Is there a gap in a qubit chain with the moves 001 ↔ 100 and 011 ↔ 110?

Each site of an infinite chain has the states |0⟩, |1⟩, and H = Σhᵢ, where hᵢ acts on 3 consecutive sites as P₁ + P₂ + P₃, with orthogonal projectors on
P₁: |001⟩ + 2|100⟩
P₂: 2|011⟩ − |110⟩
P₃: |010⟩
Bound Δ, the infimum of the positive spectrum over all finite defects and domain walls between zero-energy states.

All bounds are rounded outwards (lower ones down, upper ones up). The percentage width comes from the printed bounds, as does the percentage after “at least”, which is rounded down.

The moves conserve the count N(1). Up to period 3, the repeating patterns on which no term acts are 0 and 1.

Upper bounds. H maps a finite defect in such patterns only to other shapes and positions of it, and any positive level among these is at least Δ (z is the Bloch phase per step, tried at ±1). A search of hundreds of defects for low levels gave these examples:
- …000 1 000… only hops, in steps of 2. On it 5H = 10 + 2z + 2z⁻¹. At z = −1 this is 6/5.
- …111 0 111… only hops, in steps of 2. On it 5H = 5 − 2z − 2z⁻¹. At z = 1 this is 1/5.

On 4 sites, h₁+h₂ splits the strings on which it acts into connected classes:
0001 0100: [[1,2], [2,9]]/5, characteristic polynomial 5x² − 10x + 1, eigenvalues (5 − 2√5)/5, (5 + 2√5)/5
0010 1000: [[6,2], [2,4]]/5, characteristic polynomial 5x² − 10x + 4, eigenvalues (5 − √5)/5, (5 + √5)/5
0011 0110 1001 1100: [[5,−2,2,0], [−2,5,0,−2], [2,0,5,2], [0,−2,2,5]]/5, eigenvalues 1/5, 1 (×2), 9/5
0101 (and 1 more with this spectrum): 1
0111 1101 (and 1 more with this spectrum): [[4,−2], [−2,1]]/5, eigenvalues 0, 1

On 5 sites, h₁+h₂+h₃ has these classes:
00001 00100 10000: [[1,2,0], [2,10,2], [0,2,4]]/5, characteristic polynomial 25x³ − 75x² + 46x − 4, eigenvalues 0.104, 0.701, 2.19
00010 01000: [[6,2], [2,9]]/5, eigenvalues 1, 2
00011 00110 01001 01100 10010 11000: [[5,−2,2,0,0,0], [−2,6,0,−2,2,0], [2,0,10,2,0,0], [0,−2,2,9,0,−2], [0,2,0,0,10,2], [0,0,0,−2,2,5]]/5, characteristic polynomial 625x⁶ − 5625x⁵ + 20025x⁴ − 35775x³ + 33430x² − 15240x + 2592, eigenvalues 0.411, 0.795, 1.33, 1.67, …
00101 10001 10100 (and 1 more with this spectrum): [[6,2,0], [2,5,2], [0,2,9]]/5, eigenvalues 3/5, 7/5, 2
00111 01101 10011 10110 11001 11100: [[5,−2,2,0,0,0], [−2,5,0,0,−2,0], [2,0,9,−2,2,0], [0,0,−2,5,0,−2], [0,−2,2,0,6,2], [0,0,0,−2,2,5]]/5, characteristic polynomial (5x − 3)(x − 1)(5x − 7)(25x³ − 100x² + 105x − 18), eigenvalues 0.212, 3/5, 1, 7/5, …
01010: 2
01111 11011 11110: [[4,−2,0], [−2,5,−2], [0,−2,1]]/5, eigenvalues 0, 3/5, 7/5
10101: 1
10111 11101: [[4,−2], [−2,1]]/5, eigenvalues 0, 1

A short certificate, checked exactly, is M = 0.2{h₁,h₂} + 0.7{h₂,h₃} + 0.1{h₃,h₄} + 0.52{h₁,h₃} + 0.48{h₂,h₄} + {h₁,h₄} + ΣᵢΣ_P aᵢ(P) Pᵢ ≥ 0, where h = ΣP:
projector | a₁, a₂, a₃, a₄ | 1 − Σa
P₁ | 0.06, 0.25, 0.45, 0.11 | 0.13
P₂ | 0.2, 0.25, 0.26, 0.16 | 0.13
P₃ | 0.04, 0.19, 0.48, 0.16 | 0.13
The anticommutators have total weight 1 at each distance up to 3, as in H², and farther terms commute and have products ≥ 0. So the translates of M add up to at most H² − 0.13H, and Δ ≥ 0.13.

Lower bounds. Let εₘ be the least nonzero level of m consecutive terms with open ends. Terms more than 2 apart commute, so their products are ≥ 0, and ‖h‖ ≤ 1. Squaring the block and adding its translates, as Knabe did, then gives Δ ≥ (mεₘ − 2²)/(m − 2), which no length below makes positive. More flexibly, a semidefinite program makes Σᵢⱼhᵢhⱼ/(m − |i − j|) − γΣhᵢ/m + Y⊗1 − 1⊗Y ≥ 0 on the block, where Y acts on the excited states of m − 1 terms, within each class of strings that they connect. Over all translates Y cancels and only distant products are missing, so H² ≥ γH and Δ ≥ γ.
m | largest matrix | εₘ ≥ | in the class of | unknowns in Y | γ | seconds
3 | 6 | 0.1039 | 00001 | 20 | 0.178 | 0.06
4 | 9 | 0.1108 | 000001 | 69 | 0.199999 | 0.08
5 | 18 | 0.1107 | 0000001 | – | not run | 0.02
6 | 36 | 0.1110 | 00000001 | – | not run | 0.03
7 | 60 | 0.1110 | 000000001 | – | not run | 0.05
8 | 100 | 0.1111 | 0000000001 | – | not run | 0.09
9 | 200 | 0.1111 | 00000000001 | – | not run | 0.2

What mattered at m = 4. Each version of that inequality is limited by a worst block state (uncertified), whose products at distance 0, 1, … add up to about the best γ, in units of its energy. With Y = 0 it has 1, 4, 41, 54% of its energy on successive terms, whereas Y forces equal shares.
version | % of its energy in the leading parts of h | products by distance | γ
Y = 0 | P₁: 57, P₃: 43 | 1.000, −1.030, −0.222, ≈0 | none
no products beyond distance 2 | P₂: 100 | 1.000, ≈0, −0.800 | 0.199999
full | P₂: 100 | 1.000, ≈0, −0.800, ≈0 | 0.199999

So 0.199999 ≤ Δ ≤ 1/5, a width of under 0.001% of the upper bound. The level ε₉ ≤ 0.1112, with ≈0, ≈0, ≈0, <1, <1, 2, 3, 42, 53% of its energy on successive terms, lies at least 44% below Δ: the ends put it inside the bulk gap.